Low levels of a Klapisch-type model potential, bounded by tangent power laws

In the continuum in three dimensions, H = −½∇² + V(r) in atomic units, with V(r) = −(1 + 4e^(−4r) + 10r e^(−2r))/r. A level (n,ℓ) has n radial nodes and angular momentum ℓ. Bound (0,0), (0,1), (1,0), (1,1), (0,3), (1,2), (0,4), (1,3) and (3,0), with errors relative to each level's binding energy.

Bounds are rounded outwards (lower ones down, upper ones up). Errors and gaps come from the printed numbers; errors marked "under" are worst cases, rounded up.

Here V′ = 1/r² + 20e^(−2r) + 4(1 + 4r)e^(−4r)/r² is positive, and V″ = −2/r³ − 40e^(−2r) − 8(1 + 4r + 8r²)e^(−4r)/r³. If V is a convex function of h(r), each tangent c + a h lies below V and bounds every level from below, by min–max. Concavity gives upper bounds. Any contact radius t is valid. The tables round the best t, and give the tangent's a and c, the level in the potential a h, and the bound that results. Errors are measured from the middle of the node count's intervals, in the last table.

For h = −1/r, rV″ + 2V′ = 8(5 − 5r − 8e^(−2r))e^(−2r) is negative, so V is concave in h. Then a = 1 + 20t²e^(−2t) + (4 + 16t)e^(−4t) and c = (20t − 10)e^(−2t) + 16e^(−4t). The Coulomb levels give E ≤ c − 0.5a²/N², with N = n + ℓ + 1. This is best where t³V′ = t + 20t³e^(−2t) + 4t(1 + 4t)e^(−4t) equals N².
level | N | t | a | c | level of a h | upper | error
(0,0) | 1 | 0.21 | 4.7569 | 3.096 | −11.314 | −8.21 | 3.6%
(0,1) | 2 | 0.98 | 4.09608 | 1.6697 | −2.0972 | −0.427 | 26%
(1,0) | 2 | 0.98 | 4.09608 | 1.6697 | −2.0972 | −0.427 | 42%
(1,1) | 3 | 9 | 1.000 | 3×10⁻⁶ | −0.05556 | −0.0555 | 43%
(0,3) | 4 | 16 | 1.000000 | 4×10⁻¹² | −0.03125000 | −0.0312499 | 0.018%
(1,2) | 4 | 16 | 1.0000 | 4×10⁻¹² | −0.031250 | −0.03124 | 1.7%
(0,4) | 5 | 25 | 1.00000000 | 9×10⁻²⁰ | −0.0200000000 | −0.019999999 | under 0.0002%
(1,3) | 5 | 25 | 1.000000 | 9×10⁻²⁰ | −0.02000000 | −0.0199999 | 0.023%
(3,0) | 4 | 16 | 1.000 | 4×10⁻¹² | −0.03125 | −0.0312 | 44%

From below, V ≥ −5/r gives E ≥ −12.5/N²: −12.50 for (0,0), −3.13 for (0,1), −3.13 for (1,0), −1.39 for (1,1), −0.782 for (0,3), −0.782 for (1,2), −0.500 for (0,4), −0.500 for (1,3) and −0.782 for (3,0).

A validated node count gives the true levels. They are shown with the gap between the best bounds above, the uncertified mean radius, and the local power 1 + rV″/V′ there:
level | E between | envelope gap | ⟨r⟩ | power
(0,0) | −8.518 and −8.517 | 50% | 0.317 | −1.08
(0,1) | −0.5808 and −0.5807 | 465% | 1.36 | −1.64
(1,0) | −0.7332 and −0.7331 | 369% | 1.54 | −1.83
(1,1) | −0.09776 and −0.09775 | 1370% | 6.86 | −1.01
(0,3) | −0.03125542 and −0.03125540 | 2400% | 18.0 | −1.00
(1,2) | −0.031765 and −0.031764 | 2360% | 20.5 | −1.00
(0,4) | −0.02000003 and −0.02000002 | 2400% | 27.5 | −1.00
(1,3) | −0.02000447 and −0.02000446 | 2400% | 31.5 | −1.00
(3,0) | −0.05607 and −0.05606 | 1340% | 13.5 | −1.00

Of the eight steps between these levels in order of energy, the envelopes prove (0,0) < (1,0). Concavity in −1/r itself (Baumgartner–Grosse–Martin) puts (1,0) below (0,1), (1,2) below (0,3) and (1,3) below (0,4), in fact by 0.15, 0.00051 and 4.4×10⁻⁶.